The spinless Salpeter equation for two quarks of mass 5 GeV in the smeared Cornell potential

In the continuum in three dimensions (ħ = c = 1, r in GeV⁻¹), H = 2√(p² + 25) + V(r), with V = −0.6 erf(0.5r)/r + 0.18r. Bound the lowest level E for ℓ = 0, 1 and 2. Gaps are relative to the kinetic energy, without the rest mass.

Bounds are rounded outwards (lower ones down, upper ones up). Gaps and other percentages come from the printed numbers.

Two local substitutes for the root give lower bounds. One is Herbst's inequality, which in the sector ℓ is |p| ≥ C/r with C = 2Γ(ℓ/2 + 1)²/Γ(ℓ/2 + ½)². It's applied after √(p² + 25) ≥ s|p| + 5√(1 − s²) for any s in [0, 1]. The other uses that the square root is operator monotone: for any φ(r), 25 + p² ≥ M = 25 + φ′ + (2ℓ + 2)φ/r − φ², so H ≥ V + 2√M if M ≥ 0. From above, the root lies below each tangent (25 + p² + μ²)/(2μ), which gives a Schrödinger operator, and Ritz's method can take it exactly in momentum space. All bounds are proved in interval arithmetic. Brackets show the gap to the best bound on the other side.

For ℓ = 0, where the kinetic energy is about 0.175 (uncertified):
- With C = 2/π and s = 0.15, V + 0.3C/r ≥ 0.0571, with its minimum at r ≈ 0.92, and the mass adds about 9.88686, so E ≥ 9.943 (120%).
- φ = 0.83r e^(−0.2r) gives M = 25 + 2.49e^(−0.2r) − 0.166r e^(−0.2r) − 0.6889r²e^(−0.4r) and E ≥ 10.1458 (4.5%), tightest at r ≈ 1.6.
- φ = 1.6r e^(−0.2r) − 1.4114r/√(4 + r²) gives M = 25 + 4.8e^(−0.2r) − 0.32r e^(−0.2r) − 4.2342/√(4 + r²) − 2.56r²e^(−0.4r) + 4.51648r²e^(−0.2r)/√(4 + r²) − 1.99204996r²/(4 + r²) + 1.4114r²/(4 + r²)^(3/2) and E ≥ 10.1516 (1.2%), tightest at r ≈ 1.0 and 2.3.
- The best φ solves a Klein–Gordon problem: a validated node count shows 25 + p² ≥ max(10.153635 − V, 0)²/4, so E ≥ 10.153635 (0.014%).
- The nonrelativistic tangent μ = 5 adds 10 to the level of p²/5 + V, at most 0.1563282, so E ≤ 10.156329 (1.5%).
- The tangent μ = 5.088 adds about 10.0015220 to the level of p²/5.088 + V, at most 0.1532923, so E ≤ 10.154815 (0.67%).
- The radial function e^(−0.98r) has ⟨V⟩ ≈ −0.0042363 and ⟨p²⟩ = 0.9604, so Jensen's inequality would put its kinetic term below 10.1902699. Its momentum density, ∝ p²/(p² + 0.9604)⁴, gives about 10.1858180, so E ≤ 10.181582 (16%).
- Polynomials of 4, 6 and 8 terms times e^(−2r) give E ≤ 10.1539964, 10.1536639 and 10.1536599 (1.2 s).
So 10.153635 ≤ E ≤ 10.1536599, a gap of 0.014%. The last Ritz step gained 16% of that.

For ℓ = 1, where the kinetic energy is about 0.253 (uncertified):
- With C = π/2 and s = 0.2, V + 0.4C/r ≥ 0.4023, with its minimum at r ≈ 1.6, and the mass adds about 9.7980, so E ≥ 10.200 (72%).
- φ = 3.79r/(5 + r) gives M = 25 + 18.95/(5 + r) − 3.79r/(5 + r)² − 14.3641r²/(5 + r)² and E ≥ 10.3794 (0.64%), tightest at r ≈ 2.1.
- φ = 3.85r/(5 + r) − 0.077r/(4 + r²) gives M = 25 + 19.25/(5 + r) − 0.385/(4 + r²) − 3.85r/(5 + r)² − 14.8225r²/(5 + r)² + 0.5929r²/((5 + r)(4 + r²)) + 0.148071r²/(4 + r²)² and E ≥ 10.38064 (0.15%), tightest at r ≈ 1.8 and 3.6.
- The best φ gives E ≥ 10.381004 (0.010%).
- The nonrelativistic tangent μ = 5 adds 10 to the level of p²/5 + V, at most 0.3855919, so E ≤ 10.385592 (1.8%).
- The tangent μ = 5.13 adds about 10.0032943 to the level of p²/5.13 + V, at most 0.3791753, so E ≤ 10.382470 (0.58%).
- The radial function r e^(−1.2r) has ⟨V⟩ ≈ 0.1254478 and ⟨p²⟩ = 1.44, so Jensen's inequality would put its kinetic term below 10.2839682. Its momentum density, ∝ p⁴/(p² + 1.44)⁶, gives about 10.2796151, so E ≤ 10.405063 (9.5%).
- Polynomials of 4, 6 and 8 terms times r e^(−2r) give E ≤ 10.3814138, 10.3810347 and 10.3810298 (1.3 s).
So 10.381004 ≤ E ≤ 10.3810298, a gap of 0.010%. The last Ritz step gained 19% of that.

For ℓ = 2, where the kinetic energy is about 0.315 (uncertified):
- With C = 8/π and s = 0.23, V + 0.46C/r ≥ 0.6883, with its minimum at r ≈ 2.2, and the mass adds about 9.7319, so E ≥ 10.420 (50%).
- φ = 3.62r/(5 + r) gives M = 25 + 25.34/(5 + r) − 3.62r/(5 + r)² − 13.1044r²/(5 + r)² and E ≥ 10.5747 (0.85%), tightest at r ≈ 2.7.
- φ = 3.79r/(5 + r) − 0.0653r/√(1 + r²) gives M = 25 − 0.4571/√(1 + r²) + 26.53/(5 + r) − 0.00426409r²/(1 + r²) + 0.494974r²/((5 + r)√(1 + r²)) − 3.79r/(5 + r)² − 14.3641r²/(5 + r)² + 0.0653r²/(1 + r²)^(3/2) and E ≥ 10.57709 (0.091%), tightest at r ≈ 1.9 and 3.1.
- The best φ gives E ≥ 10.577352 (0.0077%).
- The nonrelativistic tangent μ = 5 adds 10 to the level of p²/5 + V, at most 0.5838185, so E ≤ 10.583819 (2.1%).
- The tangent μ = 5.16 adds about 10.0049612 to the level of p²/5.16 + V, at most 0.5740175, so E ≤ 10.578979 (0.52%).
- The radial function r² e^(−1.3r) has ⟨V⟩ ≈ 0.2679875 and ⟨p²⟩ = 1.69, so Jensen's inequality would put its kinetic term below 10.3324731. Its momentum density, ∝ p⁶/(p² + 1.69)⁸, gives about 10.3287008, so E ≤ 10.596689 (6.1%).
- Polynomials of 4, 6 and 8 terms times r² e^(−2r) give E ≤ 10.5777325, 10.5773815 and 10.5773764 (1.6 s).
So 10.577352 ≤ E ≤ 10.5773764, a gap of 0.0077%. The last Ritz step gained 21% of that.

The step from ℓ = 0 to ℓ = 1 is therefore between 0.227344 and 0.227395 GeV.